Casimir bounds for Fe₁₄ as a 14-site fragment of the honeycomb lattice

All 14 sites are Fe³⁺ (s = 5/2). H = Σ J Sᵢ·Sⱼ over 15 bonds (model values, cm⁻¹):
J = 50 on 1–3, 2–3, 2–5, 3–6, 4–5, 5–8, 6–7, 6–9, 7–10, 8–9, 9–12, 10–11, 10–13, 12–13, 12–14
Bound E₀, the lowest of its 7.8×10¹⁰ energies, by splitting H into solvable pieces.

Bounds, including those in the coupled state's steps, are rounded outwards (lower ones down, upper ones up). Gaps, the slack and its shares come from the printed numbers.

If H is a sum of pieces, E₀ is at least the sum of their lowest eigenvalues. S(A) sums the spins on the sites A, so S(A)² = Σ s(s+1) + 2Σ Sᵢ·Sⱼ. Two such spins of sizes a and b, coupled to c (written a ⊗ b → c), have S(A)·S(B) = [c(c+1) − a(a+1) − b(b+1)]/2. Images are under (1 14)(2 13)(3 12)(4 11)(5 10)(6 9)(7 8).

Minimizing each bond, E₀ ≥ −15×50×(5/2)×(5/2 + 1) = −6562.5. That would need S₃·S(1,2,6) = −3×8.75 = −26.25, below its minimum −21.25.

A star is a site with some of its neighbours. A linear program shares the couplings among stars:
  50 S₃·S(1,2,6) ≥ −50×(5/2)×(15/2 + 1) = −1062.5; likewise S₁₂·S(9,13,14)
  50 S₅·S(2,4,8) ≥ −50×(5/2)×(15/2 + 1) = −1062.5; likewise S₁₀·S(7,11,13)
  25 S₆·S(7,9) ≥ −25×(5/2)×(5 + 1) = −375; likewise S₉·S(6,8)
  25 S₆·S₇ ≥ −25×(5/2)×(5/2 + 1) = −218.75; likewise S₈·S₉
Pairs in several pieces get their full J: 2×25 = 50 on 6–7, 6–9 (and pairs equivalent by symmetry). So E₀ ≥ −2×1062.5 − 2×1062.5 − 2×375 − 2×218.75 = −5437.5.

Any state's mean energy bounds E₀ from above. A collinear state with 3, 5, 7, 9, 11, 13, 14 down satisfies every bond and gives −15×312.5 = −4687.5. In a coupled state Sᵢ acts as gᵢS(A) (projection theorem), with g = 1 at first. Joining A to B adds the energy K times the product S(A)·S(B), where K = Σ J gᵢgⱼ over the bonds between them:
  Align S(1,6) to 5: g = 1/2.
  Align S(2,4,8) to 15/2: g = 1/3.
  Align S(7,11,13) to 15/2: g = 1/3.
  Align S(9,14) to 5: g = 1/2.
  S(7,11,13) with S₁₀, 15/2 ⊗ 5/2 → 5: product (30 − 63.75 − 8.75)/2 = −21.25, K = 3×50×(1/3) = 50, energy −1062.5; g scales by (63.75 − 21.25)/30 = 17/12 and −5/12.
  S(7,10,11,13) with S(9,14), 5 ⊗ 5 → 10: product (110 − 30 − 30)/2 = 25, K = 0, energy 0; g scales by 1/2 and 1/2.
  S(7,9,10,11,13,14) with S₁₂, 10 ⊗ 5/2 → 15/2: product (63.75 − 110 − 8.75)/2 = −27.5, K = 2×50×(1/4) + 50×(17/72) = 1325/36, energy −72875/72; g scales by (110 − 27.5)/63.75 = 22/17 and −5/17.
  S₃ with S(7,9…14), 5/2 ⊗ 15/2 → 10: product (110 − 8.75 − 63.75)/2 = 18.75, K = 0, energy 0; g scales by (8.75 + 18.75)/110 = 1/4 and 3/4.
  S(2,4,8) with S₅, 15/2 ⊗ 5/2 → 5: product (30 − 63.75 − 8.75)/2 = −21.25, K = 3×50×(1/3) = 50, energy −1062.5; g scales by (63.75 − 21.25)/30 = 17/12 and −5/12.
  S(2,4,5,8) with S(3,7,9…14), 5 ⊗ 10 → 5: product (30 − 30 − 110)/2 = −55, K = 50×(1/4)×(17/36) + 50×(33/136)×(17/36) = 1675/144, energy < −639.75; g scales by (30 − 55)/30 = −5/6 and 11/6.
  S(1,6) with S(2,3,4,5,7…14), 5 ⊗ 5 → 0: product (0 − 30 − 30)/2 = −30, K = 2×50×(11/24)×(1/2) + 50×(121/288)×(1/2) + 50×(121/272)×(1/2) > 44.5414, energy < −1336.24.
So E₀ ≤ −2×1062.5 − 72875/72 − 639.75 − 1336.24 < −5113.1, with S = 0.

method | certified E₀ | relative gap to −5230.3
15 bonds | ≥ −6562.5 | 25%
+ 28 stars | ≥ −5437.5 | 4.0%
+ mixtures of S(A)², S(B)², S(A)·S(B) on pairs, ≤ 6 connected sites, stars or bicliques (2 s) | ≥ −5437.5 | 4.0%
SDP, ⟨O†O⟩ ≥ 0 for O linear in the spins (49 moments, <0.1 s) | ≥ −6562.6 | 25%
SDP, O quadratic (2177 moments, 7 s) | ≥ −5237.2 | 0.13%
collinear | ≤ −4687.5 | 10%
coupled | ≤ −5113.1 | 2.2%
matrix-product state (80 multiplets kept, S = 0, 4 s) | ≤ −5230.3 | 0

Uncertified ⟨Sᵢ·Sⱼ⟩, averaged over images, in the matrix-product state (coupled state in brackets): −7.32 (−6.88) on 1–3, −6.94 (−6.49) on 2–3, −6.87 (−7.08) on 2–5, −6.57 (−6.88) on 3–6, −7.26 (−7.08) on 4–5, −6.84 (−7.08) on 5–8, −7.13 (−6.30) on 6–7, −6.73 (−6.67) on 6–9. The last split's slack, −5230.3 + 5437.5 = 207.2, divides among its pieces by how far their means in that state (from unrounded correlations) exceed their minima:
piece | mean | minimum | share with images
25 S₆·S₇ | −178 | −218.75 | 39%
25 S₆·S(7,9) | −346.4 | −375 | 28%
50 S₃·S(1,2,6) | −1042 | −1062.5 | 20%
50 S₅·S(2,4,8) | −1048.6 | −1062.5 | 13%